Ground-state phase diagram of the lattice gas on the 1/5-depleted square lattice

The infinite 1/5-depleted square lattice consists of the integer points (x, y) with x + 2y not divisible by 5, with metric R² = x² + y². Each site has an occupation n = 0 or 1, and H = Σ V nᵢnⱼ + Σ W nᵢnⱼnₖ − Σ μ nᵢ, counting each pair once, with couplings labelled by symmetry class. W acts on every image of the right triangle (1,0), (2,0), (1,1) (1 per site).

class | R² | example | pairs per site
1 | 1 | (1,0) to (2,0) | 1
1′ | 1 | (0,1) to (1,1) | 1/2

Bound the ground-state energy per site, E₀, for all real V₁, V₁′, W and μ.

With spatial averages θ = ⟨n⟩, P = ⟨nᵢnⱼ⟩ and T = ⟨nᵢnⱼnₖ⟩, the energy per site is E = −μθ + V₁P₁ + (1/2)V₁′P₁′ + WT. An inequality that holds in every state of a small cluster can be averaged over all the cluster's symmetry images. That makes it a linear constraint on these moments in any configuration, periodic or not. Below, a, b, c, … are the values on a cluster's sites, in order, and brackets give the classes of their pairs.

On the pair a (0,1), b (1,1) [in class 1′], L₁ = ⟨b(1−a)⟩ = θ − P₁′ ≥ 0.
On the sites of L₁, L₂ = ⟨(1−a)(1−b)⟩ = 1 − 2θ + P₁′ ≥ 0.
On (1,0), (2,0) [in class 1], L₃ = ⟨(1−a)(1−b)⟩ = 1 − 2θ + P₁ ≥ 0.
On the right triangle a (1,0), b (2,0), c (1,1) [ac in class 1; abc in T], L₄ = ⟨ac(1−b)⟩ = P₁ − T ≥ 0.
On (1,0), (2,0), (1,1) [ab, ac in class 1; abc in T], L₅ = ⟨a(1−b)(1−c)⟩ = θ − 2P₁ + T ≥ 0.
On the square a (1,0), b (2,0), c (1,1), d (2,1), add these lines, whose means follow the arrows:
  −(a + b + c + d) → −4θ
  abc + abd + acd + bcd → 4T
Over 2⁴ states the least sum is −2, so L₆ = 1 − 2θ + 2T ≥ 0.

These, with the obvious P₁′ ≥ 0 and T ≥ 0, enclose a polytope with 9 vertices. As E is linear, its least value at a vertex bounds E₀ from below.

vertex | k with Lₖ = 0 | θ | P₁ | P₁′ | T | E
I | 1, 2, 3, 4, 5 | 1 | 1 | 1 | 1 | (2V₁ + V₁′ + 2W − 2μ)/2
II | 2, 3, 5, 6 | 3/4 | 1/2 | 1/2 | 1/4 | (2V₁ + V₁′ + W − 3μ)/4
III | 2, 5, 6 | 1/2 | 1/4 | 0 | 0 | (V₁ − 2μ)/4
IV | 1, 3, 4, 6 | 1/2 | 0 | 1/2 | 0 | (V₁′ − 2μ)/4
V | 1, 4, 5 | 0 | 0 | 0 | 0 | 0
VI | 1, 3, 5, 6 | 3/4 | 1/2 | 3/4 | 1/4 | (4V₁ + 3V₁′ + 2W − 6μ)/8
VII | 2, 4, 5 | 1/2 | 1/2 | 0 | 1/2 | (V₁ + W − μ)/2
VIII | 1, 5, 6 | 1/2 | 1/4 | 1/2 | 0 | (V₁ + V₁′ − 2μ)/4
IX | 2, 3, 4, 6 | 1/2 | 0 | 0 | 0 | −μ/2

Periodic structures realize these:
I: the full lattice.
II: vacancies only where 2x − y ≡ 3 mod 5 (4-site cell).
III: particles only where 2x − y ≡ 2, 4 mod 5 (4-site cell).
IV: particles only where 2x − y ≡ 1, 4 mod 5 (4-site cell).
V: the empty lattice.
VI: vacancies only where 3x + y ≡ 1, 4 mod 10 (8-site cell).
VII: particles only where 3x + y ≡ 1, 2, 8, 9 mod 10 (8-site cell).
VIII: particles only where 3x + y ≡ 1, 4, 7, 8 mod 10 (8-site cell).
IX: particles only where x + y ≡ 0 mod 2 (8-site cell).

As all 9 are realized, the bound is always exact. A realized vertex is a ground state wherever no adjacent vertex (in brackets) is lower, for example:
VII: V₁ + V₁′ + W ≥ μ (I), V₁ + 2W ≤ 0 (III), μ ≥ V₁ + W (V), V₁ + W ≤ 0 (IX).
VIII: V₁′ ≤ 0 (III), V₁ ≤ 0 (IV), 2μ ≥ V₁ + V₁′ (V), 2V₁ + V₁′ + 2W ≥ 2μ (VI).
IX: 2V₁ + V₁′ + 2W ≥ μ (I), 2V₁ + V₁′ + W ≥ μ (II), V₁ ≥ 0 (III), V₁′ ≥ 0 (IV), μ ≥ 0 (V), V₁ + W ≥ 0 (VII).

The last table starts from the box in which each moment has its own range, and admits the Lₖ by cluster size. It counts the region's vertices and those that a structure realizes. The searches whose results were kept took 0.02 s, with candidate clusters and inequalities already listed.

inequalities | vertices | realized | relative volume
none | 16 | 2 | 106
up to 2 sites | 12 | 4 | 22.1
up to 3 sites | 8 | 6 | 1.07
up to 4 sites | 9 | 9 | 1.00